The critical coupling of an exponential well

(a) A particle in three dimensions has H = p² − λv, with ħ = 1, v = q − 2q²/3 and q = e^(−r). Enclose the coupling λ₁ above which it has a negative level.
(b) As in (a), with v = q − q²/2.
(c) As in (a), with v = q − q²/4.

Bounds are rounded outwards (lower ones down, upper ones up), and β is rounded up. Gaps and percentages come from the rounded numbers as printed.

(a) The lowest state is an s wave. Let f = rψ, which vanishes at r = 0 and is bounded at zero energy. Let G invert f ↦ −f″; here Gqⁿ = (1 − qⁿ)/n². Then 1/λ₁ is the top eigenvalue of the positive Birman–Schwinger operator K = Gv. The trace of K is ∫rv dr = 5/6, so λ₁ ≥ 6/5 = 1.2.

For f > 0 and g = Kf, −g″ = vf, so Barta's inequality and the Rayleigh quotient of g give inf f/g ≤ λ₁ ≤ ∫vfg/∫vg². Integrals use ∫qⁿ dr = 1/n.

With f = 1 − q, vf = q − 5q²/3 + 2q³/3 and g = (1/108)h, where h = 71 − 108q + 45q² − 8q³.
  (71 − 37q + 8q²)(f/g − 108/71) = 3996q/71 − 864q²/71 = q(3996/71 − 864q/71) ≥ 0
  ∫vfh = 71 − 679/6 + 817/9 − 155/4 + 26/3 − 8/9 = 635/36
  ∫vh² = 5041 − 28045/3 + 9426 − 5723 + 32971/15 − 537 + 544/7 − 16/3 = 39519/35
So λ₁ ≥ 108/71 > 1.5211 and λ₁ ≤ 108·(635/36)/(39519/35) = 22225/13173 < 1.6872.

By the trace, K's other eigenvalues are at most 5/6 − 13173/22225 ≤ 0.25 = β. This f has ∫vf² = 1 − 4/3 + 7/9 − 1/6 = 5/18, and Temple's inequality for K gives λ₁ ≥ (∫vfg − β∫vf²)/(∫vg² − β∫vfg) = (635/3888 − 0.25·(5/18))/(4391/45360 − 0.25·(635/3888)) = 51100/30467 > 1.6772.

So 1.6772 ≤ λ₁ ≤ 1.6872, a gap of 0.59% of λ₁ itself. Numerically (uncertified) λ₁ ≈ 1.68452. On the same scale the lower bounds 1.2000, 1.5211 and 1.6772 miss it by 29%, 9.7% and 0.43%, and the upper by 0.16%.

(b) The trace of K is ∫rv dr = 7/8, so λ₁ ≥ 8/7 > 1.1428.

With f = 1 − q, vf = q − 3q²/2 + q³/2 and g = (1/72)h, where h = 49 − 72q + 27q² − 4q³.
  (49 − 23q + 4q²)(f/g − 72/49) = 1656q/49 − 288q²/49 = q(1656/49 − 288q/49) ≥ 0
  ∫vfh = 49 − 291/4 + 319/6 − 161/8 + 39/10 − 1/3 = 1543/120
  ∫vh² = 2401 − 16513/4 + 3786 − 8195/4 + 689 − 579/4 + 124/7 − 1 = 15987/28
So λ₁ ≥ 72/49 > 1.4693 and λ₁ ≤ 72·(1543/120)/(15987/28) = 43204/26645 < 1.6215.

By the trace, K's other eigenvalues are at most 7/8 − 26645/43204 ≤ 0.26 = β. This f has ∫vf² = 1 − 5/4 + 2/3 − 1/8 = 7/24, and Temple's inequality for K gives λ₁ ≥ (∫vfg − β∫vf²)/(∫vg² − β∫vfg) = (1543/8640 − 0.26·(7/24))/(5329/48384 − 0.26·(1543/8640)) > 1.6129.

So 1.6129 ≤ λ₁ ≤ 1.6215, a gap of 0.53% of λ₁ itself. Numerically (uncertified) λ₁ ≈ 1.61910. On the same scale the lower bounds 1.1428, 1.4693 and 1.6129 miss it by 29%, 9.3% and 0.38%, and the upper by 0.15%.

(c) The trace of K is ∫rv dr = 15/16, so λ₁ ≥ 16/15 > 1.0666.

With f = 1 − q, vf = q − 5q²/4 + q³/4 and g = (1/144)h, where h = 103 − 144q + 45q² − 4q³.
  (103 − 41q + 4q²)(f/g − 144/103) = 5904q/103 − 576q²/103 = q(5904/103 − 576q/103) ≥ 0
  ∫vfh = 103 − 1091/8 + 1003/12 − 385/16 + 13/4 − 1/6 = 1403/48
  ∫vh² = 10609 − 129265/8 + 12474 − 42571/8 + 6623/5 − 1539/8 + 106/7 − 1/2 = 770103/280
So λ₁ ≥ 144/103 > 1.3980 and λ₁ ≤ 144·(1403/48)/(770103/280) < 1.5304.

By the trace, K's other eigenvalues are at most 15/16 − 256701/392840 ≤ 0.29 = β. This f has ∫vf² = 1 − 9/8 + 1/2 − 1/16 = 5/16, and Temple's inequality for K gives λ₁ ≥ (∫vfg − β∫vf²)/(∫vg² − β∫vfg) = (1403/6912 − 0.29·(5/16))/(85567/645120 − 0.29·(1403/6912)) > 1.5229.

So 1.5229 ≤ λ₁ ≤ 1.5304, a gap of 0.49% of λ₁ itself. Numerically (uncertified) λ₁ ≈ 1.52839. On the same scale the lower bounds 1.0666, 1.3980 and 1.5229 miss it by 30%, 8.5% and 0.36%, and the upper by 0.13%.